Temple and Schur bounds for Fe₄ as a sulfide-bridged cubane

All 4 sites are Fe²⁺ (s = 2). H = Σ J Sᵢ·Sⱼ over 6 bonds (model values, cm⁻¹):
J = 200 on 1–3, 1–4
J = 150 on 1–2, 2–4, 3–4
J = 130 on 2–3
Bound E(S), the lowest energy of total spin S, and find the ground state's spin.

Bounds are rounded outwards (lower ones down, upper ones up), and the squared elements w and the terms of Schur's sum are rounded up. Errors and differences come from the printed numbers.

With S(…) summing spins, H is H₀ = 150 S₃·S₄ + 200 S₁·S(3,4) + 150 S(1,3,4)·S₂ plus V = −20 S₂·S₃. If S(3,4) and S(1,3,4) have spins a and b, H₀ has Kambe's levels ε = −25 a(a+1) + 25 b(b+1) + 75 S(S+1) − 1950. Also −20 S₂·S₃ ≥ −20×2×2 = −80.

By Weyl, a sector's nth level is at least its nth ε − 80; ρ is this bound for n = 2. Its first Kambe state has ⟨H⟩ = η ≥ E, where each bond of V adds J × projection factors × the dot product of the groups it joins. V's squared elements w to other states follow from 6j symbols, and only nonzero ones are listed. Temple gives E ≥ η − Σw/(ρ − η) if η < ρ. The Schur complement gives E ≥ L if L < ρ and Σ w/(ε − 80 − L) ≤ η − L.

S = 0, 5 multiplets: (a, b) = (4, 2) at ε = −2300, (3, 2) at −2100, (2, 2) at −1950, (1, 2) at −1850, …
  η = −2300 − 20×(5/6)×(−6) = −2200, and ρ = −2180.
  To (3, 2) at −2100: w = 20²×9/7 < 514.3
  Temple: E ≥ −2200 − 514.3/20 ≥ −2225.72.
  Schur: L = −2214.79 works, as 514.3/34.79 ≤ 14.783 ≤ 14.79.

S = 1, 12 multiplets: (a, b) = (4, 2) at ε = −2150, (3, 1) at −2050, (4, 3) at −2000, (3, 2) at −1950, …
  η = −2150 − 20×(5/6)×(−5) = −6200/3, between −2066.6667 and −2066.6666, and ρ = −2130.
  To (3, 1) at −2050: w = 20²×81/70 < 462.86
  To (4, 3) at −2000: w = 20²×5/9 < 222.23
  To (3, 2) at −1950: w = 20²×25/28 < 357.15
  To (3, 3) at −1800: w = 20²×1/105 < 3.8096
  Temple fails, as η ≥ ρ.
  Schur: L = −2137.3 works, as 462.86/7.3 + 222.23/57.3 + 357.15/107.3 + 3.8096/257.3 ≤ 63.4055 + 3.8784 + 3.3286 + 0.0149 = 70.6274 ≤ 70.6333.

Diagonalization certifies −2203.2699 ≤ E(0) ≤ −2203.2698. Errors from that upper end, relative to η − E ≈ −2200 + 2203.2698 = 3.2698, with Schur and Ritz keeping the lowest Kambe states exactly:
  Weyl: ≥ −2380 (5405%)
  Temple: ≥ −2225.72 (687%)
  1 state: ≥ −2214.79 (352%), ≤ −2200 (100%)
  2 states: ≥ −2203.343 (2.2%), ≤ −2203.15 (3.7%)
  3 states: ≥ −2203.2709 (0.034%), ≤ −2203.2662 (0.11%)
With the true second level, about −2050.8, in place of ρ, Temple's formula would give −2200 − 514.3/149.2 ≈ −2203.45, an error of 5.5%.

For other spins Weyl gives E(2) ≥ −1930 from (4, 2), E(3) ≥ −1480 from (4, 2), E(4) ≥ −880 from (4, 2), and no less for the rest. So S = 0 is lowest, by between −2137.3 + 2203.2698 = 65.9698 and −2066.6666 + 2203.2699 = 136.6033 cm⁻¹.